Li₃H⁹⁺ as a zigzag: a lower bound from the local energy of a combination of Slater functions

An electron moves around these fixed nuclei, with positions (x, y, z) in bohr:
  1: charge 1 at (1.65, 0.57, 0)
  2: charge 3 at (0.9, −0.11, 0)
  3: charge 3 at (−0.1, 0.39, 0)
  4: charge 3 at (−0.85, −0.29, 0)
E is the ground-state energy. In atomic units, without the constant repulsion between the nuclei, H = −∇²/2 + V, where V is the sum over the nuclei of −(charge)/(distance from the nucleus). Write Δ for ∇².
A variational calculation with many Gaussians gives E ≈ −11.181 (computed). The task is to prove a lower bound without a basis set.

Terms that are alike share a coefficient, and are written as sums:
  Σ is over all the nuclei
  Σ_A is over nucleus 1
  Σ_B is over nucleus 2
  Σ_C is over nucleus 3
  Σ_D is over nucleus 4
  Σ_K is over the pair (1, 2), 1.0 apart
  Σ_L is over the pair (3, 4), 1.0 apart
  Σ_M is over the pair (2, 3), 1.1 apart
Inside a sum, a is the electron's distance from the first nucleus and b from the second. So |∇a| = 1 and Δa = 2/a, and c = ∇a·∇b is the cosine of the angle between the directions to the two nuclei. Also r² = x² + y² + z².

For a positive function P, which may have cusps but no kink across a surface, the local energy of φ = P is
  W = Hφ/φ = V − ΔP/(2P).
For any state ψ, integration by parts gives ⟨ψ|H − W|ψ⟩ = ∫|∇ψ − ψ∇φ/φ|²/2 ≥ 0, so E ≥ inf W (Barta's inequality). If P is a linear combination of fixed functions, W ≥ a given bound is one linear constraint on the coefficients for each point, so the best bound comes from linear programs, and needs no integrals. Only a few constraints are active. Adding a multiple of f to P changes W at the rate ((V − W)f − Δf/2)/P. The sum of these rates, weighted by the active constraints' Lagrange multipliers, is the rate at which the best bound starts to change, so it gives the coefficient's sign. The exception is an f that outgrows P far away, as a negative coefficient would then make P negative. Limits are for ε → 0⁺. Where W diverges, the constraint is that its leading coefficient is not negative, and the rates are those of that coefficient. The rates use the printed coefficients. Multipliers and optimized values are only computed. The multipliers add up to 1, apart from those where W diverges, and negligible ones are left out. “Proved” means that P > 0 and W ≥ the bound were verified for all configurations by interval arithmetic on boxes, with 1/r as a coordinate far away, and with each pole bounded through its coefficient. Proved bounds are rounded down, and the gaps and their percentages come from the bounds and E as printed.

Far away, W tends to −k²/2 if P falls off as exp(−kr), so the bound can only approach E if k ≤ √(−2E) ≈ 4.73. Start with equal orbitals on all the nuclei, P = Σ(exp(−4.3a)). At a nucleus, W has a pole with coefficient 4.3/P minus the charge. For one nucleus of each kind:
  nucleus 1: P ≈ 1.013, coefficient 3.245
  nucleus 2: P ≈ 1.022, coefficient 1.207
  nucleus 3: P ≈ 1.022, coefficient 1.207
  nucleus 4: P ≈ 1.013, coefficient 1.245
No pole is negative, and E ≥ −15.6 is proved, which leaves a gap of 4.4 to the computed E. W is lowest at (0.33, 0.04, 0), 0.55 from nucleus 3, which is constraint (1).

Each new term comes from a scan of simple ones, with exponents and constants sized from the variational calculation. Every candidate in turn is added, with all the coefficients roughly optimized, and is set aside if that fails or makes them very large. One of the rest is picked by how close its bound comes to the computed E, with a penalty for a long formula. The other candidates shown are sampled afterwards, favouring those that gain, but leaving out any that beat it or nearly tie. Pairs of the candidates shown are tried too, though some may be skipped. A pair is kept only if it looks clearly better than those tried that include the term picked and have no tiny coefficient. The search also tries dropping a term that it added earlier. These tries are reported only when they are adopted.

Round 1. About 130 candidates are tried for a term βf, including these:
  f = exp(−4.3√(0.5 + r²)), Δf = (18.49r²/(0.5 + r²) + 4.3r²/((0.5 + r²)√(0.5 + r²)) − 12.9/√(0.5 + r²)) exp(−4.3√(0.5 + r²)).
  f = Σ_L(exp(−4.3a)/(0.5 + b)), Δf = Σ_L((−8.6/(a(0.5 + b)) + 18.49/(0.5 + b) − 2/(b(0.5 + b)²) + 8.6c/(0.5 + b)² + 2/(0.5 + b)³) exp(−4.3a)).
  f = Σ_K((a² − b²) exp(−6a)), Δf = Σ_K((−36a + 12b²/a + 36a² − 36b² + 24bc) exp(−6a)).
  f = Σ_D(exp(−6a)), Δf = Σ_D((36 − 12/a) exp(−6a)).
  f = Σ_K(ab exp(−3a − 3b)), Δf = Σ_K((2a/b + 2b/a − 6a(2 + c) − 6b(2 + c) + 2c + 18ab(1 + c)) exp(−3a − 3b)).
  f = Σ_A(a³ exp(−4.3a)), Δf = Σ_A((12a − 34.4a² + 18.49a³) exp(−4.3a)). It outgrows P far away, so β ≥ 0.
  f = Σ_M(exp(−2.15a − 2.15b)/(a + b)), Δf = Σ_M((−4.3/(a(a + b)) − 4.3/(b(a + b)) + 9.245(1 + c)/(a + b) − 2/(a(a + b)²) − 2/(b(a + b)²) + 8.6(1 + c)/(a + b)² + 4(1 + c)/(a + b)³) exp(−2.15a − 2.15b)).
With all the coefficients optimized again:
  f | rate at (1) | best β | bound
  exp(−4.3√(0.5 + r²)) | 1.5 | 11 | −13.7
  Σ_L(exp(−4.3a)/(0.5 + b)) | −0.27 | no gain (meaning under about 1% of what is left to gain)
  Σ_K((a² − b²) exp(−6a)) | −0.0094 | no gain
  Σ_D(exp(−6a)) | −0.040 | no gain
  Σ_K(ab exp(−3a − 3b)) | 0.017 | 11 | −15.4
  Σ_A(a³ exp(−4.3a)) | 0.062 | 1.9 | −15.4
  Σ_M(exp(−2.15a − 2.15b)/(a + b)) | 4.8 | 0.026 | −15.4
Keep exp(−4.3√(0.5 + r²)), so that P = Σ(exp(−4.3a)) + β exp(−4.3√(0.5 + r²)).
With β = 10, E ≥ −13.8 is proved, which leaves a gap of 2.6.

Round 2. About 130 candidates are tried for a term γf, including these:
  f = Σ_C(exp(−6a)), Δf = Σ_C((36 − 12/a) exp(−6a)).
  f = y² exp(−4.3√(0.2 + r²))/(0.2 + r²), Δf = (2/(0.2 + r²) − 30.1y²/((0.2 + r²)√(0.2 + r²)) − 14y²/(0.2 + r²)² + 18.49r²y²/(0.2 + r²)² + 21.5r²y²/((0.2 + r²)²√(0.2 + r²)) + 8r²y²/(0.2 + r²)³) exp(−4.3√(0.2 + r²)).
  f = Σ_C(a exp(−6a)), Δf = Σ_C((2/a − 24 + 36a) exp(−6a)).
  f = Σ_A(a² exp(−6a)), Δf = Σ_A((6 − 36a + 36a²) exp(−6a)).
  f = x² exp(−4.3√(0.5 + r²))/(0.5 + r²), Δf = (2/(0.5 + r²) − 30.1x²/((0.5 + r²)√(0.5 + r²)) − 14x²/(0.5 + r²)² + 18.49r²x²/(0.5 + r²)² + 21.5r²x²/((0.5 + r²)²√(0.5 + r²)) + 8r²x²/(0.5 + r²)³) exp(−4.3√(0.5 + r²)).
  f = Σ_K(exp(−2.15a − 4.3b)), Δf = Σ_K((−4.3/a − 8.6/b + 4.6225(5 + 4c)) exp(−2.15a − 4.3b)).
With all the coefficients optimized again:
  f | best γ | bound
  Σ_C(exp(−6a)) | no gain
  y² exp(−4.3√(0.2 + r²))/(0.2 + r²) | −1.3 | −13.65
  Σ_C(a exp(−6a)) | −0.83 | −13.61
  Σ_A(a² exp(−6a)) | no gain
  x² exp(−4.3√(0.5 + r²))/(0.5 + r²) | 11 | −13.08
  Σ_K(exp(−2.15a − 4.3b)) | no gain
Keep x² exp(−4.3√(0.5 + r²))/(0.5 + r²), so that P = Σ(exp(−4.3a)) + β exp(−4.3√(0.5 + r²)) + γx² exp(−4.3√(0.5 + r²))/(0.5 + r²).
With γ = 10 and β = 5, E ≥ −13.11 is proved, which leaves a gap of 1.9.

Round 3. About 130 candidates are tried for a term δf, including these:
  f = Σ_D(a² exp(−4.3a)), Δf = Σ_D((6 − 25.8a + 18.49a²) exp(−4.3a)). It outgrows P far away, so δ ≥ 0.
  f = Σ_M(b exp(−4.3a)), Δf = Σ_M((2/b − 8.6b/a + 18.49b − 8.6c) exp(−4.3a)). It outgrows P far away, so δ ≥ 0.
  f = Σ_B(a² exp(−6a)), Δf = Σ_B((6 − 36a + 36a²) exp(−6a)).
  f = Σ_K(ab exp(−3a − 3b)).
With all the coefficients optimized again:
  f | best δ | bound
  Σ_D(a² exp(−4.3a)) | no gain
  Σ_M(b exp(−4.3a)) | no gain
  Σ_B(a² exp(−6a)) | 1.9 | −12.69
  Σ_K(ab exp(−3a − 3b)) | 3.0 | −12.66
Keep Σ_K(ab exp(−3a − 3b)), so that P = Σ(exp(−4.3a)) + β exp(−4.3√(0.5 + r²)) + γx² exp(−4.3√(0.5 + r²))/(0.5 + r²) + δ Σ_K(ab exp(−3a − 3b)).
With δ = 3, γ = 7 and β = 5, E ≥ −12.69 is proved, which leaves a gap of 1.5.
At the optimum, the active constraints are:
  (1) (0.03, 0.21, 0), 0.22 from nucleus 3: multiplier 0.45
  (2) (−0.7, 0.08, 0), 0.40 from nucleus 4: multiplier 0.39
  (3) (0.75, 0.29, 0), 0.43 from nucleus 2: multiplier 0.08
  (4) (0.29, 0.57, 0), 0.43 from nucleus 3: multiplier 0.08

Round 4. So far k = 4.3. Try other values in P = Σ(exp(−ka)) + β exp(−k√(0.5 + r²)) + γx² exp(−k√(0.5 + r²))/(0.5 + r²) + δ Σ_K(ab exp(−3a − 3b)), optimizing the coefficients for each:
  k = 3.4: −12.90
  k = 3.7: −12.71
  k = 4.1: −12.64
  k = 4.3: −12.66
  k = 4.4: −12.73
  k = 4.7: −13.19
Keep k = 4.1, so that P = Σ(exp(−4.1a)) + β exp(−4.1√(0.5 + r²)) + γx² exp(−4.1√(0.5 + r²))/(0.5 + r²) + δ Σ_K(ab exp(−3a − 3b)).
With δ = 2, γ = 5 and β = 4, E ≥ −12.66 is proved, which leaves a gap of 1.5.
At the optimum, the active constraints are:
  (1) (0.02, 0.2, 0), 0.22 from nucleus 3: multiplier 0.53
  (2) (−0.65, 0.06, 0), 0.40 from nucleus 4: multiplier 0.39
  (3) (0.73, 0.31, 0), 0.45 from nucleus 2: multiplier 0.08

Round 5. About 130 candidates are tried for a term ηf, including these:
  f = y exp(−6√(0.5 + r²)), Δf = (36r²y/(0.5 + r²) + 6r²y/((0.5 + r²)√(0.5 + r²)) − 30y/√(0.5 + r²)) exp(−6√(0.5 + r²)).
  f = Σ_M(ab exp(−3a − 3b)), Δf = Σ_M((2a/b + 2b/a − 6a(2 + c) − 6b(2 + c) + 2c + 18ab(1 + c)) exp(−3a − 3b)).
  f = y exp(−6√(0.2 + r²)), Δf = (36r²y/(0.2 + r²) + 6r²y/((0.2 + r²)√(0.2 + r²)) − 30y/√(0.2 + r²)) exp(−6√(0.2 + r²)).
  f = Σ_M(exp(−2.05a − 4.1b)), Δf = Σ_M((−4.1/a − 8.2/b + 4.2025(5 + 4c)) exp(−2.05a − 4.1b)).
With all the coefficients optimized again:
  f | rates at (1), (2), (3) | weighted sum | best η | bound
  y exp(−6√(0.5 + r²)) | 0.043, 0.0019, 0.0036 | 0.024 | 8.6 | −12.47
  Σ_M(ab exp(−3a − 3b)) | −0.067, −0.011, 0.14 | −0.029 | −1.0 | −12.61
  y exp(−6√(0.2 + r²)) | 0.32, 0.0031, −0.00050 | 0.17 | 1.9 | −12.38
  Σ_M(exp(−2.05a − 4.1b)) | 0.83, −0.086, 0.10 | 0.41 | 0.85 | −12.47
Keep y exp(−6√(0.2 + r²)), so that P = Σ(exp(−4.1a)) + β exp(−4.1√(0.5 + r²)) + γx² exp(−4.1√(0.5 + r²))/(0.5 + r²) + δ Σ_K(ab exp(−3a − 3b)) + ηy exp(−6√(0.2 + r²)).
With η = 2, δ = 3, γ = 6.9 and β = 4.2, E ≥ −12.41 is proved, which leaves a gap of 1.2.

So far, P = Σ(exp(−4.1a)) + 4.2 exp(−4.1√(0.5 + r²)) + 6.9x² exp(−4.1√(0.5 + r²))/(0.5 + r²) + 3 Σ_K(ab exp(−3a − 3b)) + 2y exp(−6√(0.2 + r²))
gives E ≥ −12.41. The gap is 11% of the binding energy, −E.

The search went further. Those steps are left out, as each gained little or was not proved, but they did lead to a better bound. The best one proved is E ≥ −12.34, which leaves a gap of 1.2, and comes from
  P = Σ(exp(−4.1a)) + 4.2 exp(−4.1√(0.5 + r²)) + 7x² exp(−4.1√(0.5 + r²))/(0.5 + r²) + 4 Σ_K(ab exp(−3a − 3b)) + 2y exp(−6√(0.2 + r²)) − z² exp(−4.1√(0.5 + r²))/(0.5 + r²).